# Ruling out fractional charges with products of consecutive integers: 6 electrons in 6 orbitals of the molecule BN=C with its B–N bond stretched to 1.85 Å

The molecule CH₄BN (SMILES BN=C), with its B–N bond stretched from 1.33 to 1.85 Å. Bond lengths in Å: B–H5 1.17. We keep 6 electrons in 6 atom-centred combinations of RHF/6-31G orbitals, and freeze the other 16. They are 1 = sp(B→H5), 2 = s(H5), 3 = sp(B→N), 4 = sp(N→B), 5 = p(N), 6 = p(B). Only h_pp and the Coulomb integrals (pp|qq) are kept, with the mean field of the other repulsion integrals included in h.

H = Σ h_pq E_pq + ½ Σ (pq|rs) (E_pq E_rs − δ_qr E_ps), where E_pq = a†_p↑ a_q↑ + a†_p↓ a_q↓. It is defined by these rounded integrals, in units of 5 millihartree, with h_pq = h_qp and (pq|rs) = (qp|rs) = (rs|pq). Any others are zero.
h11 = −407, h22 = −356, h33 = −441, h44 = −619, h55 = −510, h66 = −390
(11|11) = 128, (11|22) = 93, (11|33) = 99, (11|44) = 60, (11|55) = 49, (11|66) = 97, (22|22) = 172, (22|33) = 66, (22|44) = 44, (22|55) = 38, (22|66) = 67, (33|33) = 112, (33|44) = 82, (33|55) = 65, (33|66) = 90, (44|44) = 176, (44|55) = 131, (44|66) = 61, (55|55) = 131, (55|66) = 51, (66|66) = 95

Proved bounds with decimals are rounded down, and the gaps between bounds come from the printed numbers. Means, estimates and other approximate numbers below are rounded one at a time, so a list of them can miss its exact total in the last digit, and one that shows as zero may just be small. The bounds and gains that are used to compare choices come from unrounded coefficients, so a proof with rounded ones can differ from them. Choices that are combined are tuned again together, so their gains do not simply add.

With no hopping, H depends only on the occupations n_p, which are 0, 1 or 2 and add up to 6:
H = Σ h_pp n_p + ½ Σ (pp|pp) n_p (n_p − 1) + Σ_{p<q} (pp|qq) n_p n_q.
Its lowest value E belongs to the best way of assigning whole electrons to the atoms' orbitals. Finding that is hard in general, and a lower bound that is to stay tight as a real molecule's bonds are pulled apart has to solve a problem of this type. The aim is to prove which assignment is best without listing them all.

## Letting the occupations be any real numbers

Eliminate n6 with the total, and complete the square in each of the others. The weights are all positive, and the constant that is left gives E ≥ −1755.46. All the squares vanish when every orbital has the same potential, as in electronegativity equalization, which happens at
n ≈ (0.30, 0.94, 0.15, 2.38, 0.93, 1.30).

## A good assignment

Rounding these so as to keep their total gives the occupations 110211, with the energy −1738. Now try moving one electron at a time.
From 110211, the best moves change the energy by −8 for 1 → 3, 20 for 1 → 5, −7 for 1 → 6 and 6 for 6 → 3. Take 1 → 3.
From 011211, the best moves change the energy by 8 for 3 → 1, 1 for 3 → 6, 14 for 6 → 1 and 26 for 6 → 3. None of them lowers it, so E ≤ −1746.

## Using that they are integers

Any sum q of occupations, with signs, is an integer, so (q − k)(q − k − 1) ≥ 0 for every integer k. Products of any two of the n_p and 2 − n_p are nonnegative too. We may subtract positive multiples of these from H, so long as its quadratic part stays positive, and complete the squares again. A product can help only if it is negative where the bound is now reached. And if the proof is to be exact, the product must be zero for the best assignment.

So in each round we use the unrounded occupations to evaluate (q − k)(q − k − 1) for every short sum q, with the k that makes it lowest, and every product of two of the n_p and 2 − n_p. Each table below has up to ten of the negative ones, picked to favour those that are short, strongly negative, and zero for our assignment. Rounding their tuned multiples can make the quadratic part negative, so we try five choices of safety margin and number of decimals, and keep the first whose bound rounds up to the highest integer.

## Round 1

With sums of up to four occupations, there are 302 products to choose from.

| product | its value there | gain, if it alone is added (computed) |
| --- | --- | --- |
| (2 − n3)(2 − n4) | −0.69 | 2.9 |
| (n4 − 2)(n4 − 3) | −0.23 | 2.9 |
| (n6 − 1)(n6 − 2) | −0.21 | 0.7 |
| n1 (n1 − 1) | −0.21 | 1.0 |
| n3 (n3 − 1) | −0.13 | 0.2 |
| n4 (2 − n4) | −0.89 | 2.9 |
| (n1 + n3)(n1 + n3 − 1) | −0.25 | 1.6 |
| (n1 + n6 − 1)(n1 + n6 − 2) | −0.24 | 1.6 |
| (n3 + n4 − 2)(n3 + n4 − 3) | −0.25 | 2.0 |
| (n3 + n6 − 1)(n3 + n6 − 2) | −0.25 | 1.9 |

Each of these is zero for 011211.

Tuning all the multiples together, and leaving out those that add little, subtract
9(2 − n3)(2 − n4) + 4(n1 + n3)(n1 + n3 − 1) + 8(n1 + n6 − 1)(n1 + n6 − 2) + 8(n3 + n6 − 1)(n3 + n6 − 2)
Completing the squares exactly then gives E ≥ −1747.64.

## Round 2

With the best multiples the quadratic part becomes flat in some directions, so the bound is now reached on a whole line or plane, and what matters is a product's mean over a distribution there. The distribution that the products so far can't rule out has means and variances of about
(−0.06, 0.99, 0.72, 2.00, 1.17, 1.18) and (0.05, 0.00, 0.06, 0.00, 0.00, 0.30).

| product | its mean there | gain, if it alone is added (computed) |
| --- | --- | --- |
| (n5 − 1)(n5 − 2) | −0.14 | 0.9 |
| n3 (n3 − 1) | −0.14 | 0.1 |
| (n1 − n3 + 1)(n1 − n3) | −0.17 | 0.0 |
| (n2 + n3 − 1)(n2 + n3 − 2) | −0.13 | 0.0 |
| (n2 + n5 − 2)(n2 + n5 − 3) | −0.13 | 0.2 |
| (n2 − n5 + 1)(n2 − n5) | −0.15 | 0.7 |
| (n3 − n4 + 2)(n3 − n4 + 1) | −0.15 | 0.1 |
| (n3 − n5 + 1)(n3 − n5) | −0.20 | 0.0 |
| (n4 + n5 − 3)(n4 + n5 − 4) | −0.14 | 1.5 |
| (n1 + n5 − n3)(n1 + n5 − n3 − 1) | −0.24 | 0.0 |

Each of these is zero for 011211.

Tuning all the multiples together, and leaving out those that add little, subtract in all
9(2 − n3)(2 − n4) + 5(n1 + n3)(n1 + n3 − 1) + 7(n1 + n6 − 1)(n1 + n6 − 2) + 5(n3 + n6 − 1)(n3 + n6 − 2) + 19(n4 + n5 − 3)(n4 + n5 − 4)
Completing the squares exactly then gives E ≥ −1746.07.

## Result

Every assignment has an integer energy, so the bound can be rounded up. That proves that E = −1746 exactly for this Hamiltonian, and that no assignment is better than 011211. Letting the occupations be any real numbers made the first bound too low by about 47 millihartree.

# The same method for H₉²⁺ as a straight chain with spacing 1.05 Å

H₉²⁺, as a straight chain with spacing 1.05 Å. We keep all 7 electrons, in 9 atom-centred combinations of ROHF/6-31G orbitals of the quartet. They are 1 = s(H1), 2 = s(H2), 3 = s(H3), 4 = s(H4), 5 = s(H5), 6 = s(H6), 7 = s(H7), 8 = s(H8), 9 = s(H9). Only h_pp and the Coulomb integrals (pp|qq) are kept, with the mean field of the other repulsion integrals included in h.

H = Σ h_pq E_pq + ½ Σ (pq|rs) (E_pq E_rs − δ_qr E_ps), where E_pq = a†_p↑ a_q↑ + a†_p↓ a_q↓. It is defined by these rounded integrals, in millihartree, with h_pq = h_qp and (pq|rs) = (qp|rs) = (rs|pq). Any others are zero.
h11 = −1711, h22 = −2089, h33 = −2256, h44 = −2345, h55 = −2384, h66 = −2345, h77 = −2256, h88 = −2089, h99 = −1711
(11|11) = 778, (11|22) = 434, (11|33) = 241, (11|44) = 164, (11|55) = 124, (11|66) = 99, (11|77) = 83, (11|88) = 71, (11|99) = 62, (22|22) = 860, (22|33) = 449, (22|44) = 248, (22|55) = 166, (22|66) = 125, (22|77) = 100, (22|88) = 83, (22|99) = 71, (33|33) = 831, (33|44) = 455, (33|55) = 250, (33|66) = 167, (33|77) = 126, (33|88) = 100, (33|99) = 83, (44|44) = 862, (44|55) = 453, (44|66) = 248, (44|77) = 167, (44|88) = 125, (44|99) = 99, (55|55) = 848, (55|66) = 453, (55|77) = 250, (55|88) = 166, (55|99) = 124, (66|66) = 862, (66|77) = 455, (66|88) = 248, (66|99) = 164, (77|77) = 831, (77|88) = 449, (77|99) = 241, (88|88) = 860, (88|99) = 434, (99|99) = 778

With no hopping, H depends only on the occupations n_p, which are 0, 1 or 2 and add up to 7:
H = Σ h_pp n_p + ½ Σ (pp|pp) n_p (n_p − 1) + Σ_{p<q} (pp|qq) n_p n_q.
Its lowest value E belongs to the best way of assigning whole electrons to the atoms' orbitals.

## Letting the occupations be any real numbers

Eliminate n9 with the total, and complete the square in each of the others. The weights are all positive, and the constant that is left gives E ≥ −10873.4. All the squares vanish when every orbital has the same potential, as in electronegativity equalization, which happens at
n ≈ (0.69, 0.80, 0.80, 0.79, 0.84, 0.79, 0.80, 0.80, 0.69).

## A good assignment

Rounding these so as to keep their total gives the occupations 011111110, with the energy −10481. Now try moving one electron at a time.
From 011111110, the best moves change the energy by −11 for 2 → 1, −27 for 3 → 1, −27 for 7 → 9 and −11 for 8 → 9. Take 3 → 1.
From 110111110, the best moves change the energy by 16 for 2 → 3, 17 for 4 → 3, −5 for 7 → 9 and −3 for 8 → 9. Take 7 → 9.
From 110111011, the best moves change the energy by 5 for 1 → 3, 2 for 2 → 3, 2 for 8 → 7 and 5 for 9 → 7. None of them lowers it, so E ≤ −10513.

## Round 1

With sums of up to four occupations, there are 1578 products to choose from.

| product | its value there | gain, if it alone is added (computed) |
| --- | --- | --- |
| n1 (n1 − 1) | −0.21 | 28 |
| n2 (n2 − 1) | −0.16 | 10 |
| n3 (n3 − 1) | −0.16 | 9 |
| n4 (n4 − 1) | −0.17 | 11 |
| n5 (n5 − 1) | −0.13 | 6 |
| n6 (n6 − 1) | −0.17 | 11 |
| n7 (n7 − 1) | −0.16 | 9 |
| n8 (n8 − 1) | −0.16 | 10 |
| n9 (n9 − 1) | −0.21 | 28 |
| (n1 + n2 − 1)(n1 + n2 − 2) | −0.25 | 67 |

Each of these is zero for 110111011.

Tuning all the multiples together, and leaving out those that add little, subtract
223 n1 (n1 − 1) + 123 n2 (n2 − 1) + 96 n3 (n3 − 1) + 127 n4 (n4 − 1) + 118 n5 (n5 − 1) + 136 n6 (n6 − 1) + 116 n7 (n7 − 1) + 108 n8 (n8 − 1) + 212 n9 (n9 − 1) + 122(n1 + n2 − 1)(n1 + n2 − 2)
Completing the squares exactly then gives E ≥ −10622.9.

## Round 2

With the best multiples the quadratic part becomes flat in some directions, so the bound is now reached on a whole line or plane, and what matters is a product's mean over a distribution there. The distribution that the products so far can't rule out has means and variances of about
(0.94, 0.75, 0.66, 0.83, 0.81, 0.78, 0.79, 0.71, 0.73) and (0.06, 0.19, 0.23, 0.14, 0.15, 0.17, 0.16, 0.20, 0.20).

| product | its mean there | gain, if it alone is added (computed) |
| --- | --- | --- |
| (n3 + n4 − 1)(n3 + n4 − 2) | −0.24 | 14 |
| (n3 + n6 − 1)(n3 + n6 − 2) | −0.23 | 3 |
| (n4 + n5 − 1)(n4 + n5 − 2) | −0.23 | 14 |
| (n4 + n7 − 1)(n4 + n7 − 2) | −0.22 | 4 |
| (n5 + n6 − 1)(n5 + n6 − 2) | −0.24 | 15 |
| (n5 + n8 − 1)(n5 + n8 − 2) | −0.24 | 4 |
| (n6 + n7 − 1)(n6 + n7 − 2) | −0.24 | 17 |
| (n6 + n9 − 1)(n6 + n9 − 2) | −0.24 | 4 |
| (n7 + n8 − 1)(n7 + n8 − 2) | −0.25 | 14 |
| (n8 + n9 − 1)(n8 + n9 − 2) | −0.25 | 28 |

Each of these is zero for 110111011.

Tuning all the multiples together, and leaving out those that add little, subtract in all
204.8 n1 (n1 − 1) + 106.4 n2 (n2 − 1) + 82.3 n3 (n3 − 1) + 64.1 n4 (n4 − 1) + 64.4 n6 (n6 − 1) + 73.4 n7 (n7 − 1) + 105.7 n8 (n8 − 1) + 196.6 n9 (n9 − 1) + 115.5(n1 + n2 − 1)(n1 + n2 − 2) + 78.5(n3 + n4 − 1)(n3 + n4 − 2) + 134.3(n4 + n5 − 1)(n4 + n5 − 2) + 130(n5 + n6 − 1)(n5 + n6 − 2) + 78.7(n6 + n7 − 1)(n6 + n7 − 2) + 59.3(n7 + n8 − 1)(n7 + n8 − 2) + 116.9(n8 + n9 − 1)(n8 + n9 − 2)
Completing the squares exactly then gives E ≥ −10537.4.

## Round 3

With the best multiples the quadratic part becomes flat in some directions, so the bound is now reached on a whole line or plane, and what matters is a product's mean over a distribution there. The distribution that the products so far can't rule out has means and variances of about
(0.81, 0.77, 0.68, 0.88, 0.85, 0.83, 0.70, 0.86, 0.62) and (0.15, 0.18, 0.22, 0.11, 0.06, 0.14, 0.21, 0.12, 0.23).

| product | its mean there | gain, if it alone is added (computed) |
| --- | --- | --- |
| n5 (n5 − 1) | −0.07 | 2 |
| (n1 + n5 − 1)(n1 + n5 − 2) | −0.14 | 2 |
| (n1 + n9 − 1)(n1 + n9 − 2) | −0.15 | 1 |
| (n2 + n3 − 1)(n2 + n3 − 2) | −0.23 | 11 |
| (n3 + n5 − 1)(n3 + n5 − 2) | −0.15 | 3 |
| (n4 + n6 − 1)(n4 + n6 − 2) | −0.19 | 4 |
| (n5 + n7 − 1)(n5 + n7 − 2) | −0.16 | 3 |
| (n6 + n8 − 1)(n6 + n8 − 2) | −0.16 | 3 |
| (n1 + n4 + n9 − 2)(n1 + n4 + n9 − 3) | −0.18 | 1 |
| (n1 + n8 + n9 − 2)(n1 + n8 + n9 − 3) | −0.19 | 2 |

Each of these is zero for 110111011.

Tuning all the multiples together, and leaving out those that add little, subtract in all
199 n1 (n1 − 1) + 105.6 n2 (n2 − 1) + 64.6 n3 (n3 − 1) + 31.4 n4 (n4 − 1) + 35.9 n6 (n6 − 1) + 59.3 n7 (n7 − 1) + 96.6 n8 (n8 − 1) + 195 n9 (n9 − 1) + 97.8(n1 + n2 − 1)(n1 + n2 − 2) + 95.2(n3 + n4 − 1)(n3 + n4 − 2) + 135.9(n4 + n5 − 1)(n4 + n5 − 2) + 122.6(n5 + n6 − 1)(n5 + n6 − 2) + 97.3(n6 + n7 − 1)(n6 + n7 − 2) + 69.9(n7 + n8 − 1)(n7 + n8 − 2) + 98.7(n8 + n9 − 1)(n8 + n9 − 2) + 7.4(n1 + n9 − 1)(n1 + n9 − 2) + 62.5(n2 + n3 − 1)(n2 + n3 − 2) + 27.2(n3 + n5 − 1)(n3 + n5 − 2) + 32.1(n4 + n6 − 1)(n4 + n6 − 2) + 25.9(n5 + n7 − 1)(n5 + n7 − 2) + 11.8(n6 + n8 − 1)(n6 + n8 − 2)
Completing the squares exactly then gives E ≥ −10514.1.

## Round 4

With the best multiples the quadratic part becomes flat in some directions, so the bound is now reached on a whole line or plane, and what matters is a product's mean over a distribution there. The distribution that the products so far can't rule out has means and variances of about
(0.88, 0.82, 0.33, 0.99, 1.00, 0.98, 0.16, 0.92, 0.93) and (0.11, 0.15, 0.22, 0.01, 0.00, 0.02, 0.14, 0.07, 0.07).

| product | its mean there | gain, if it alone is added (computed) |
| --- | --- | --- |
| (n1 + n8 − 1)(n1 + n8 − 2) | −0.08 | 0 |
| (n2 + n9 − 1)(n2 + n9 − 2) | −0.08 | 0 |
| (n2 + n9 − n6)(n2 + n9 − n6 − 1) | −0.13 | 0 |
| (n2 − n6 − n7 + 1)(n2 − n6 − n7) | −0.13 | 0 |
| (n3 + n6 + n7 − 1)(n3 + n6 + n7 − 2) | −0.13 | 0 |
| (n1 + n2 + n8 + n9 − 3)(n1 + n2 + n8 + n9 − 4) | −0.17 | 1 |
| (n1 + n2 − n6 − n7)(n1 + n2 − n6 − n7 − 1) | −0.17 | 0 |
| (n2 + n4 + n9 − n6 − 1)(n2 + n4 + n9 − n6 − 2) | −0.16 | 0 |
| (n3 + n4 + n6 + n7 − 2)(n3 + n4 + n6 + n7 − 3) | −0.17 | 0 |
| (n3 + n6 − n8 − n9 + 1)(n3 + n6 − n8 − n9) | −0.19 | 0 |

Each of these is zero for 110111011.

Tuning all the multiples together, and leaving out those that add little, subtract in all
188.9 n1 (n1 − 1) + 100.1 n2 (n2 − 1) + 59.2 n3 (n3 − 1) + 25.9 n4 (n4 − 1) + 42.1 n6 (n6 − 1) + 48.6 n7 (n7 − 1) + 87.1 n8 (n8 − 1) + 182.8 n9 (n9 − 1) + 106.6(n1 + n2 − 1)(n1 + n2 − 2) + 97.1(n3 + n4 − 1)(n3 + n4 − 2) + 143.4(n4 + n5 − 1)(n4 + n5 − 2) + 114(n5 + n6 − 1)(n5 + n6 − 2) + 93.9(n6 + n7 − 1)(n6 + n7 − 2) + 75.4(n7 + n8 − 1)(n7 + n8 − 2) + 112.8(n8 + n9 − 1)(n8 + n9 − 2) + 13.1(n1 + n9 − 1)(n1 + n9 − 2) + 62.2(n2 + n3 − 1)(n2 + n3 − 2) + 23.7(n3 + n5 − 1)(n3 + n5 − 2) + 33.3(n4 + n6 − 1)(n4 + n6 − 2) + 24.8(n5 + n7 − 1)(n5 + n7 − 2) + 15.8(n6 + n8 − 1)(n6 + n8 − 2) + 6.1(n1 + n8 − 1)(n1 + n8 − 2) + 2.1(n2 + n9 − n6)(n2 + n9 − n6 − 1) + 4.7(n2 − n6 − n7 + 1)(n2 − n6 − n7)
Completing the squares exactly then gives E ≥ −10513.6.

## Result

Every assignment has an integer energy, so the bound can be rounded up. That proves that E = −10513 exactly for this Hamiltonian, and that no assignment is better than 110111011. Letting the occupations be any real numbers made the first bound too low by about 360 millihartree.

# The same method for H₉²⁺ as a straight chain with spacing 1.60 Å

H₉²⁺, as a straight chain with spacing 1.60 Å. We keep all 7 electrons, in 9 atom-centred combinations of ROHF/6-31G orbitals of the quartet. They are 1 = s(H1), 2 = s(H2), 3 = s(H3), 4 = s(H4), 5 = s(H5), 6 = s(H6), 7 = s(H7), 8 = s(H8), 9 = s(H9). Only h_pp and the Coulomb integrals (pp|qq) are kept, with the mean field of the other repulsion integrals included in h.

H = Σ h_pq E_pq + ½ Σ (pq|rs) (E_pq E_rs − δ_qr E_ps), where E_pq = a†_p↑ a_q↑ + a†_p↓ a_q↓. It is defined by these rounded integrals, in millihartree, with h_pq = h_qp and (pq|rs) = (qp|rs) = (rs|pq). Any others are zero.
h11 = −1374, h22 = −1652, h33 = −1773, h44 = −1828, h55 = −1851, h66 = −1828, h77 = −1773, h88 = −1652, h99 = −1374
(11|11) = 685, (11|22) = 316, (11|33) = 165, (11|44) = 110, (11|55) = 83, (11|66) = 66, (11|77) = 55, (11|88) = 47, (11|99) = 41, (22|22) = 720, (22|33) = 317, (22|44) = 166, (22|55) = 110, (22|66) = 82, (22|77) = 66, (22|88) = 55, (22|99) = 47, (33|33) = 687, (33|44) = 323, (33|55) = 166, (33|66) = 110, (33|77) = 83, (33|88) = 66, (33|99) = 55, (44|44) = 717, (44|55) = 316, (44|66) = 164, (44|77) = 110, (44|88) = 82, (44|99) = 66, (55|55) = 697, (55|66) = 316, (55|77) = 166, (55|88) = 110, (55|99) = 83, (66|66) = 717, (66|77) = 323, (66|88) = 166, (66|99) = 110, (77|77) = 687, (77|88) = 317, (77|99) = 165, (88|88) = 720, (88|99) = 316, (99|99) = 685

With no hopping, H depends only on the occupations n_p, which are 0, 1 or 2 and add up to 7:
H = Σ h_pp n_p + ½ Σ (pp|pp) n_p (n_p − 1) + Σ_{p<q} (pp|qq) n_p n_q.
Its lowest value E belongs to the best way of assigning whole electrons to the atoms' orbitals.

## Letting the occupations be any real numbers

Eliminate n9 with the total, and complete the square in each of the others. The weights are all positive, and the constant that is left gives E ≥ −9073.9. All the squares vanish when every orbital has the same potential, as in electronegativity equalization, which happens at
n ≈ (0.67, 0.79, 0.82, 0.79, 0.85, 0.79, 0.82, 0.79, 0.67).

## A good assignment

Rounding these so as to keep their total gives the occupations 011111110, with the energy −8743. Now try moving one electron at a time.
From 011111110, the best moves change the energy by 8 for 2 → 1, 11 for 3 → 1, 11 for 7 → 9 and 8 for 8 → 9. None of them lowers it, so E ≤ −8743.

## Round 1

With sums of up to four occupations, there are 1578 products to choose from.

| product | its value there | gain, if it alone is added (computed) |
| --- | --- | --- |
| n1 (n1 − 1) | −0.22 | 32 |
| n2 (n2 − 1) | −0.16 | 11 |
| n3 (n3 − 1) | −0.15 | 8 |
| n4 (n4 − 1) | −0.16 | 10 |
| n5 (n5 − 1) | −0.13 | 6 |
| n6 (n6 − 1) | −0.16 | 10 |
| n7 (n7 − 1) | −0.15 | 8 |
| n8 (n8 − 1) | −0.16 | 11 |
| n9 (n9 − 1) | −0.22 | 32 |
| (n1 + n3 − 1)(n1 + n3 − 2) | −0.25 | 34 |

Each of these is zero for 011111110.

Tuning all the multiples together, and leaving out those that add little, subtract
223.4 n1 (n1 − 1) + 124.2 n2 (n2 − 1) + 126.2 n3 (n3 − 1) + 150.1 n4 (n4 − 1) + 127.7 n5 (n5 − 1) + 150.1 n6 (n6 − 1) + 126.2 n7 (n7 − 1) + 124.2 n8 (n8 − 1) + 223.4 n9 (n9 − 1)
Completing the squares exactly then gives E ≥ −8831.8.

## Round 2

With the best multiples the quadratic part becomes flat in some directions, so the bound is now reached on a whole line or plane, and what matters is a product's mean over a distribution there. The distribution that the products so far can't rule out has means and variances of about
(0.73, 0.71, 0.85, 0.79, 0.86, 0.79, 0.85, 0.71, 0.73) and (0.20, 0.21, 0.13, 0.17, 0.12, 0.17, 0.13, 0.21, 0.20).

| product | its mean there | gain, if it alone is added (computed) |
| --- | --- | --- |
| (n1 + n2 − 1)(n1 + n2 − 2) | −0.24 | 18 |
| (n2 + n3 − 1)(n2 + n3 − 2) | −0.22 | 6 |
| (n3 + n4 − 1)(n3 + n4 − 2) | −0.22 | 8 |
| (n4 + n5 − 1)(n4 + n5 − 2) | −0.21 | 7 |
| (n5 + n6 − 1)(n5 + n6 − 2) | −0.21 | 7 |
| (n6 + n7 − 1)(n6 + n7 − 2) | −0.22 | 8 |
| (n7 + n8 − 1)(n7 + n8 − 2) | −0.22 | 6 |
| (n8 + n9 − 1)(n8 + n9 − 2) | −0.24 | 18 |
| (n1 + n4 + n7 − 2)(n1 + n4 + n7 − 3) | −0.21 | 3 |
| (n3 + n6 + n9 − 2)(n3 + n6 + n9 − 3) | −0.21 | 3 |

Each of these is zero for 011111110.

Tuning all the multiples together, and leaving out those that add little, subtract in all
202.5 n1 (n1 − 1) + 122.7 n2 (n2 − 1) + 95.3 n3 (n3 − 1) + 97 n4 (n4 − 1) + 74.6 n5 (n5 − 1) + 97 n6 (n6 − 1) + 95.3 n7 (n7 − 1) + 122.7 n8 (n8 − 1) + 202.6 n9 (n9 − 1) + 87.7(n1 + n2 − 1)(n1 + n2 − 2) + 43.6(n2 + n3 − 1)(n2 + n3 − 2) + 67.6(n3 + n4 − 1)(n3 + n4 − 2) + 86.9(n4 + n5 − 1)(n4 + n5 − 2) + 86.9(n5 + n6 − 1)(n5 + n6 − 2) + 67.6(n6 + n7 − 1)(n6 + n7 − 2) + 43.6(n7 + n8 − 1)(n7 + n8 − 2) + 87.7(n8 + n9 − 1)(n8 + n9 − 2)
Completing the squares exactly then gives E ≥ −8747.6.

## Round 3

With the best multiples the quadratic part becomes flat in some directions, so the bound is now reached on a whole line or plane, and what matters is a product's mean over a distribution there. The distribution that the products so far can't rule out has means and variances of about
(0.29, 0.88, 0.93, 0.90, 0.99, 0.90, 0.93, 0.88, 0.29) and (0.20, 0.10, 0.06, 0.09, 0.01, 0.09, 0.06, 0.10, 0.20).

| product | its mean there | gain, if it alone is added (computed) |
| --- | --- | --- |
| (n1 + n9)(n1 + n9 − 1) | −0.24 | 2 |
| (n2 + n4 − 1)(n2 + n4 − 2) | −0.16 | 1 |
| (n2 + n8 − 1)(n2 + n8 − 2) | −0.14 | 1 |
| (n4 + n6 − 1)(n4 + n6 − 2) | −0.16 | 3 |
| (n6 + n8 − 1)(n6 + n8 − 2) | −0.16 | 1 |
| (n1 + n5 + n9 − 1)(n1 + n5 + n9 − 2) | −0.24 | 2 |
| (n1 + n9 − n5 + 1)(n1 + n9 − n5) | −0.22 | 1 |
| (n1 − n7 − n8 + 2)(n1 − n7 − n8 + 1) | −0.22 | 1 |
| (n2 + n3 − n9 − 1)(n2 + n3 − n9 − 2) | −0.22 | 1 |
| (n3 + n6 − n9 − 1)(n3 + n6 − n9 − 2) | −0.22 | 1 |

Each of these is zero for 011111110.

Tuning all the multiples together, and leaving out those that add little, subtract in all
189.7 n1 (n1 − 1) + 100.4 n2 (n2 − 1) + 79.9 n3 (n3 − 1) + 46.2 n4 (n4 − 1) + 78.2 n5 (n5 − 1) + 46.2 n6 (n6 − 1) + 79.8 n7 (n7 − 1) + 100.3 n8 (n8 − 1) + 189.6 n9 (n9 − 1) + 96.6(n1 + n2 − 1)(n1 + n2 − 2) + 64(n2 + n3 − 1)(n2 + n3 − 2) + 72.4(n3 + n4 − 1)(n3 + n4 − 2) + 88.4(n4 + n5 − 1)(n4 + n5 − 2) + 88.4(n5 + n6 − 1)(n5 + n6 − 2) + 72.3(n6 + n7 − 1)(n6 + n7 − 2) + 64.2(n7 + n8 − 1)(n7 + n8 − 2) + 96.8(n8 + n9 − 1)(n8 + n9 − 2) + 17.5(n2 + n4 − 1)(n2 + n4 − 2) + 47.9(n4 + n6 − 1)(n4 + n6 − 2) + 17.6(n6 + n8 − 1)(n6 + n8 − 2) + 6.9(n1 + n9 − n5 + 1)(n1 + n9 − n5)
Completing the squares exactly then gives E ≥ −8743.1.

## Result

Every assignment has an integer energy, so the bound can be rounded up. That proves that E = −8743 exactly for this Hamiltonian, and that no assignment is better than 011111110. Letting the occupations be any real numbers made the first bound too low by about 331 millihartree.